Choosing moments to bound the energy of an acyclic C₁₂H₁₄ dication in the Pariser–Parr–Pople model

The neutral parent is C₁₂H₁₄, with the SMILES C=CC(=C)C=CC(=C)C(=C)C=C. Its 12 carbons, numbered in that order, have one π orbital each, and the 11 bonds are 1–2–3–4, 5–6–7–8, 9–10, 11–12, 3–5, 7–9 and 9–11. The Hamiltonian is H = −Σ tᵢⱼhᵢⱼ + U Σ nᵢ↑nᵢ↓ + Σ Vᵢⱼ(nᵢ − 1)(nⱼ − 1), where hᵢⱼ = Σσ (c†ᵢσ cⱼσ + h.c.) hops along a bond. The hopping tᵢⱼ is 2.2 eV on 2–3, 3–5, 6–7, 7–9 and 9–11, and 2.6 eV on the other bonds, with U = 11.26 eV. The geometry is idealized as flat, with bonds of 1.4 Å and 120° angles; 1–2–3–5, 2–3–5–6, 3–5–6–7, 5–6–7–9, 6–7–9–11 and 7–9–11–12 are trans. The last sum has each pair of atoms once. At r Å apart, Vᵢⱼ is Ohno's form U/√(1 + (Ur/14.4)²) rounded to 0.01 eV, which at the shortest distances gives 7.59 eV at 1.40 Å, 5.25 eV at 2.425 Å and 4.68 eV at 2.80 Å.

E₀ is the lowest energy of this finite lattice model with 10 π electrons. Which of eight families of constraints raise a lower bound on it most cheaply?

Bounds are rounded outwards (lower ones down, upper ones up). Unless stated otherwise, gaps and percentages come from the printed numbers.

The Hückel levels are ±5.053, ±4.450, ±3.227, ±2.235, ±1.626 and ±1.171 eV, so 10 free electrons close a shell below a gap of 0.455 eV, at a total of −33.18 eV. With the interaction, the best determinant found, with Sᶻ = 1, gives E₀ ≤ −23.2967 eV, and a Lanczos vector of spin 0 over 627,264 determinants gives E₀ ≤ −24.4645 eV. Their difference, 1.1678 eV, serves as the correlation energy.

A ground state makes the matrix ⟨A†B⟩ positive semidefinite for A, B in any list of operators, and has ⟨A†(Σnᵢ − 10)⟩ = 0, so the least ⟨H⟩ under these conditions is a lower bound. The first list has 1, cᵢσ, nᵢ, nᵢ↑nᵢ↓, cᵢ↑cᵢ↓, the spins Sᵢ and their adjoints. Averaging over spin rotations leaves 486 unknown moments, and the bound is −32.4272 eV. No state has the optimal moments found. They make atom 9 empty, single and double with probabilities p₀ = 0.107, p₁ = 0.893 and p₂ = 0.000, for which Cauchy–Schwarz limits √(⟨h₇₉⟩² + ⟨h₉,₁₀⟩² + ⟨h₉,₁₁⟩²) to √(8p₁)(√p₀ + √p₂) = 0.87, yet they have √(0.745² + 1.466² + 0.898²) = 1.87.

At atom 3 the equations of motion are
  [c₃↑, H] = −2.2c₂↑ − 2.6c₄↑ − 2.2c₅↑ + 11.26n₃↓c₃↑ + φc₃↑,
  [n₃↓c₃↑, H] = 11.26n₃↓c₃↑ + φn₃↓c₃↑ − 2.2(n₃↓c₂↑ − S⁻₃c₂↓ + c†₂↓c₃↑c₃↓) − 2.6(n₃↓c₄↑ − S⁻₃c₄↓ + c†₄↓c₃↑c₃↓) − 2.2(n₃↓c₅↑ − S⁻₃c₅↓ + c†₅↓c₃↑c₃↓),
where φ = 7.59(n₂ − 1) + 7.59(n₄ − 1) + 7.59(n₅ − 1) + 5.25(n₁ − 1) + … is the potential of the other atoms.
They suggest some of these eight candidates, each taken together with adjoints, spin-rotated images and i ↔ j:
- Hubbard operators: nᵢ↓cᵢ↑ on the 12 atoms
- bond hops: c†ᵢσ cⱼσ′ on the 11 bonds
- bond pairs: cᵢσ cⱼσ′ on the 11 bonds
- spin-dressed electrons: Sᶻᵢcⱼ↑ + S⁻ᵢcⱼ↓ on the 11 bonds
- pair-dressed holes: c†ⱼ↓cᵢ↑cᵢ↓ on the 11 bonds
- exchange operators: Sᵢ·Sⱼ on the 11 bonds
- assisted hops: Σσ (nᵢ,−σ − ½)c†ᵢσ cⱼσ on the 11 bonds
- three-site density matrices: ρ ⪰ 0 on the 13 connected triples

Each round tries every candidate left. The table gives the share of the remaining gap that it closes, and in brackets the moments that it adds. Of those that close at least 2% and a third of the round's largest share, the best per added moment is kept. A row ends when its family is kept, and too large means over 3500 moments. We stop after six rounds. Figures for sets whose bounds aren't printed use unrounded values.

candidate | round 1 | round 2 | round 3 | round 4 | round 5 | round 6
Hubbard operators | 30% (198)
bond hops | 68% (559) | 58% (537)
bond pairs | 29% (242) | 14% (220) | 12% (194)
spin-dressed electrons | 0% (460) | 15% (647) | 19% (608) | 28% (608)
pair-dressed holes | 26% (436) | 4% (634) | 8% (608) | 8% (582) | 14% (931) | 13% (840)
exchange operators | 0% (275) | 0% (275) | 7% (385) | 5% (385) | 11% (359) | 4% (294)
assisted hops | 26% (952) | 16% (906) | 18% (1255) | 12% (1255) | 13% (1216) | too large
three-site density matrices | 55% (956) | 47% (884) | 33% (767) | 28% (741) | 33% (637)

round | added | moments | largest block | seconds for the kept set | E₀ ≥ | gap/correlation energy
1 | Hubbard operators | 684 | 24 | 0.5 | −30.0762 | 481%
2 | bond hops | 1221 | 46 | 2.2 | −26.7996 | 200%
3 | bond pairs | 1415 | 46 | 2.5 | −26.5106 | 175%
4 | spin-dressed electrons | 2023 | 46 | 5.5 | −25.9463 | 127%
5 | three-site density matrices | 2660 | 46 | 16 | −25.4568 | 85%
6 | pair-dressed holes | 3500 | 68 | 26 | −25.3325 | 74%

The spin-dressed electrons work together with the Hubbard operators: they raise the bound by under 0.001 eV in round 1, but by 0.845 eV in round 2. Once the Hubbard operators are in, the gain from pair-dressed holes falls from 2.076 eV to 0.200 eV. Leaving one family out of the final set multiplies its gap by 1.10 (Hubbard operators), 2.8 (bond hops), 1.00 (bond pairs), 1.46 (spin-dressed electrons), 1.47 (three-site density matrices) and 1.14 (pair-dressed holes).

Here are some uncertified moments of the optima found, beside the trial state's. Some spin correlations are left out.

moment | round 1 | round 2 | round 6 | trial state
⟨n₁⟩ | 0.693 | 0.687 | 0.699 | 0.668
⟨n₂⟩ | 0.884 | 0.903 | 0.951 | 0.921
⟨n₃⟩ | 0.953 | 0.951 | 0.910 | 0.874
⟨n₄⟩ | 0.723 | 0.714 | 0.681 | 0.696
⟨n₅⟩ | 0.876 | 0.874 | 0.898 | 0.973
⟨n₁↑n₁↓⟩ | 0.023 | 0.041 | 0.056 | 0.047
⟨n₂↑n₂↓⟩ | 0.132 | 0.143 | 0.188 | 0.182
⟨n₃↑n₃↓⟩ | 0.218 | 0.197 | 0.187 | 0.172
⟨n₄↑n₄↓⟩ | 0.022 | 0.036 | 0.037 | 0.035
⟨n₅↑n₅↓⟩ | 0.125 | 0.123 | 0.140 | 0.184
⟨h₁₂⟩ | 1.469 | 1.455 | 1.477 | 1.438
⟨h₂₃⟩ | 0.902 | 0.879 | 0.968 | 0.977
⟨h₃₄⟩ | 1.394 | 1.404 | 1.290 | 1.241
⟨h₃₅⟩ | 0.879 | 0.863 | 0.814 | 0.778
⟨h₅₆⟩ | 1.485 | 1.453 | 1.500 | 1.601
⟨S₁·S₂⟩ | – | – | −0.274 | −0.247
⟨S₂·S₃⟩ | – | – | −0.106 | −0.103
⟨S₃·S₄⟩ | – | – | −0.195 | −0.177
⟨S₃·S₅⟩ | – | – | −0.097 | −0.073

The mean occupations per one-electron orbital, each rounded on its own, are:

level | round 1 | round 2 | round 6 | trial state
−5.053 | 1.992 | 1.986 | 1.973 | 1.971
−4.450 | 1.983 | 1.976 | 1.964 | 1.961
−3.227 | 1.942 | 1.964 | 1.953 | 1.946
−2.235 | 1.724 | 1.802 | 1.771 | 1.714
−1.626 | 1.318 | 1.451 | 1.591 | 1.180
−1.171 | 0.999 | 0.664 | 0.518 | 0.988
1.171 | 0.019 | 0.037 | 0.066 | 0.074
1.626 | 0.012 | 0.019 | 0.057 | 0.055
2.235 | 0.006 | 0.048 | 0.055 | 0.046
3.227 | 0.003 | 0.029 | 0.029 | 0.034
4.450 | 0.001 | 0.020 | 0.011 | 0.013
5.053 | 0.001 | 0.005 | 0.012 | 0.018

With the multipliers checked in interval arithmetic, the families kept give −25.3325 ≤ E₀ ≤ −24.4645 eV.